A correlation in the repulsive lattice gas on the kagome lattice

The infinite kagome lattice has sites A, B and C in each cell (x,y). The bonds are A–B, A–B(−1,0), A–C, A–C(0,−1), B–C, B–C(1,−1) and their translates, where a bare letter means cell 0. Each site holds n = 0 or 1 particles. The Boltzmann weight has a factor (1/2)^(nᵢnⱼ) for each bond and (2/3)^nᵢ for each site. Bound ⟨nᵢnⱼ⟩ on sites A and B(−1,0), averaged over the lattice's symmetries, in any periodic Gibbs state.

Bounds are rounded outwards (lower ones down, upper ones up), and the gaps between them come from the printed numbers.

Averaging over lattice symmetries keeps a state Gibbs. In a Gibbs state any finite set of free sites has Boltzmann probabilities given its boundary (the Dobrushin–Lanford–Ruelle equations), but the boundary's distribution is unknown. So any quantity's average lies between its least and greatest conditional mean, and terms that average to zero by symmetry may be added to it first. The tables give these conditional means, with one boundary state for each distinct row of means, and in each ⟨X⟩ is the wanted average.

Let site 0 = A be free, with the boundary 1 = B, 2 = B(−1,0), 3 = C, 4 = C(0,−1). Take X = (n₀n₁ + n₀n₂ + n₀n₃ + n₀n₄)/4, Y = n₀, V = (n₁ + n₂ + n₃ + n₄)/4 and W = (n₁n₃ + n₂n₄)/2. By symmetry ⟨Y⟩ = ⟨V⟩ and ⟨X⟩ = ⟨W⟩.
boundary | odds 0:1 | X | Y | V | W | X + (9/104)(Y − V) − (3/37)(X − W) | X + (1/7)(Y − V) − (1/12)(X − W)
0000 | 3:2 | 0 | 2/5 | 0 | 0 | 9/260 | 0.057
0001 | 3:1 | 1/16 | 1/4 | 1/4 | 0 | 0.057 | 11/192
0011 | 6:1 | 1/14 | 1/7 | 1/2 | 0 | 0.035 | 0.014
0101 | 6:1 | 1/14 | 1/7 | 1/2 | 1/2 | 0.075 | 0.056
0111 | 12:1 | 3/52 | 1/13 | 3/4 | 1/2 | 0.035 | −0.002
1111 | 24:1 | 1/25 | 1/25 | 1 | 1 | 0.035 | −0.017
X + (9/104)(Y − V) − (3/37)(X − W) is least at 0000, so ⟨X⟩ ≥ 9/260. X + (1/7)(Y − V) − (1/12)(X − W) is greatest at 0001, so ⟨X⟩ ≤ 11/192.

Let sites 0 = B(−1,0) and 1 = A be free, with the boundary 2 = A(−1,0), 3 = C(−1,0), 4 = C(0,−1), 5 = B, 6 = C. Take X = n₀n₁, Y = (n₀n₂ + n₀n₃ + n₀n₄ + n₁n₄ + n₁n₅ + n₁n₆ + n₂n₃ + n₅n₆)/8, V = (n₂n₃ + n₅n₆)/2 and W = (n₀n₄ + n₁n₄)/2. By symmetry ⟨X⟩ = ⟨Y⟩, ⟨X⟩ = ⟨V⟩ and ⟨W⟩ = ⟨V⟩.
boundary | odds 00:01:10:11 | X | Y | V | W | X − (2/3)(X − Y) + (17/95)(X − V) − (2/63)(W − V) | X − (29/52)(X − Y) + (11/83)(X − V)
00000 | 9:6:6:2 | 2/23 | 0 | 0 | 0 | 0.045 | 0.050
00001 | 9:3:6:1 | 1/19 | 1/38 | 0 | 0 | 0.045 | 0.045
00011 | 18:3:12:1 | 1/34 | 21/136 | 1/2 | 0 | 0.0444 | 0.037
00100 | 18:6:6:1 | 1/31 | 7/124 | 0 | 7/31 | 0.047 | 0.050
00101 | 36:6:12:1 | 1/55 | 27/440 | 0 | 2/11 | 0.0445 | 0.045
00111 | 72:6:24:1 | 1/103 | 149/824 | 1/2 | 16/103 | 0.047 | 0.040
01001 | 18:6:6:1 | 1/31 | 7/124 | 0 | 0 | 0.054 | 0.050
01011 | 36:6:12:1 | 1/55 | 41/220 | 1/2 | 0 | 0.060 | 0.048
01101 | 72:12:12:1 | 1/97 | 13/194 | 0 | 13/97 | 0.046 | 0.043
01111 | 144:12:24:1 | 1/181 | 135/724 | 1/2 | 19/181 | 0.050 | 0.041
11011 | 72:12:12:1 | 1/97 | 123/388 | 1 | 0 | 0.069 | 0.0502
11111 | 288:24:24:1 | 1/337 | 103/337 | 1 | 25/337 | 0.056 | 0.040
X − (2/3)(X − Y) + (17/95)(X − V) − (2/63)(W − V) is least at 00011, so ⟨X⟩ ≥ 0.0444. X − (29/52)(X − Y) + (11/83)(X − V) is greatest at 11011, so ⟨X⟩ ≤ 0.0502.

Let sites 0 = C(0,−1), 1 = B(−1,0) and 2 = A be free, with the boundary 3 = A(0,−1), 4 = B(0,−1), 5 = A(−1,0), 6 = C(−1,0), 7 = B, 8 = C. Take X = (n₀n₁ + n₀n₂ + n₁n₂)/3, Y = (n₀ + n₁ + n₂)/3, V = (n₃ + n₄ + n₅ + n₆ + n₇ + n₈)/6 and W = (n₃n₄ + n₅n₆ + n₇n₈)/3. By symmetry ⟨Y⟩ = ⟨V⟩ and ⟨X⟩ = ⟨W⟩.
boundary | X | Y | V | W | X − (6/83)(Y − V) + (1/129)(X − W) | X − (11/153)(Y − V) + (1/44)(X − W)
000000 | 7/100 | 31/100 | 0 | 0 | 0.048 | 0.049
000001 | 9/169 | 47/169 | 1/6 | 0 | 0.046 | 0.046
000011 | 13/307 | 79/307 | 1/3 | 1/3 | 0.04558 | 0.041
000101 | 11/283 | 69/283 | 1/3 | 0 | 0.046 | 0.046
000111 | 15/511 | 113/511 | 1/2 | 1/3 | 0.047 | 0.042
001111 | 19/919 | 181/919 | 2/3 | 2/3 | 0.050 | 0.040
010101 | 13/469 | 97/469 | 1/2 | 0 | 0.049 | 0.049
010111 | 17/841 | 153/841 | 2/3 | 1/3 | 0.053 | 0.048
011111 | 21/1501 | 0.155 | 5/6 | 2/3 | 0.058 | 0.048
111111 | 5/533 | 0.126 | 1 | 1 | 0.065 | 0.0497
X − (6/83)(Y − V) + (1/129)(X − W) is least at 000011, so ⟨X⟩ ≥ 0.0455. X − (11/153)(Y − V) + (1/44)(X − W) is greatest at 111111, so ⟨X⟩ ≤ 0.0497.

Using every such identity gives a linear program for the boundary states' probabilities. Each row below adds one set of free sites, which replaces any that it contains. Gaps are relative to |⟨nᵢnⱼ⟩|, which is 0.0466 at the last row's midpoint.
region added | unknowns | ⟨nᵢnⱼ⟩ ≥ | ⟨nᵢnⱼ⟩ ≤ | gap | time
each single site | 7 | 0.034 | 0.058 | 52% | <0.01 s
B(−1,0), A | 20 | 0.0447 | 0.0494 | 10% | 0.01 s
C(0,−1), B(−1,0), A | 16 | 0.0457 | 0.0494 | 7.9% | <0.01 s
A, B, A(1,0) | 52 | 0.0459 | 0.0477 | 3.9% | 0.03 s
A, C, B(−1,1), A(0,1) | 128 | 0.04632 | 0.04673 | 0.88% | 0.08 s
B(0,−1), C(0,−1), A(1,−1), A, B | 200 | 0.04632 | 0.04673 | 0.88% | 0.2 s
B(0,−1), C(0,−1), A(1,−1), C(1,−1), A, B | 141 | 0.04632 | 0.04673 | 0.88% | 0.1 s
A, B, C, A(1,0), C(1,0), A(0,1), B(0,1) | 72 | 0.04644 | 0.04665 | 0.45% | 0.2 s
A, B, C, A(1,0), C(1,0), A(0,1), B(0,1), A(1,1) | 76 | 0.04644 | 0.04663 | 0.41% | 0.3 s
A, B, C, A(1,0), B(1,0), C(1,0), A(0,1), B(0,1), C(0,1) | 180 | 0.046567 | 0.046600 | 0.071% | 2 s

In row 8, the range is [0.0203, 0.0692] from one region and its own symmetries alone, [0.0452, 0.0488] with identities between single sites and [0.0464, 0.0467] with those between pairs. The largest shifts, in total variation, that each neighbour alone can cause in a site's distribution sum to as much as 4×3/20 = 0.600, so Dobrushin's criterion proves the Gibbs state unique. With the weight (1/2)^(nᵢnⱼ) changed to w^(nᵢnⱼ), row 8 gives [0.0147, 0.0152] at w = 1/5, [0.0270, 0.0274] at w = 1/3, [0.0724, 0.0726] at w = 2/3 and [0.1004, 0.1005] at w = 4/5.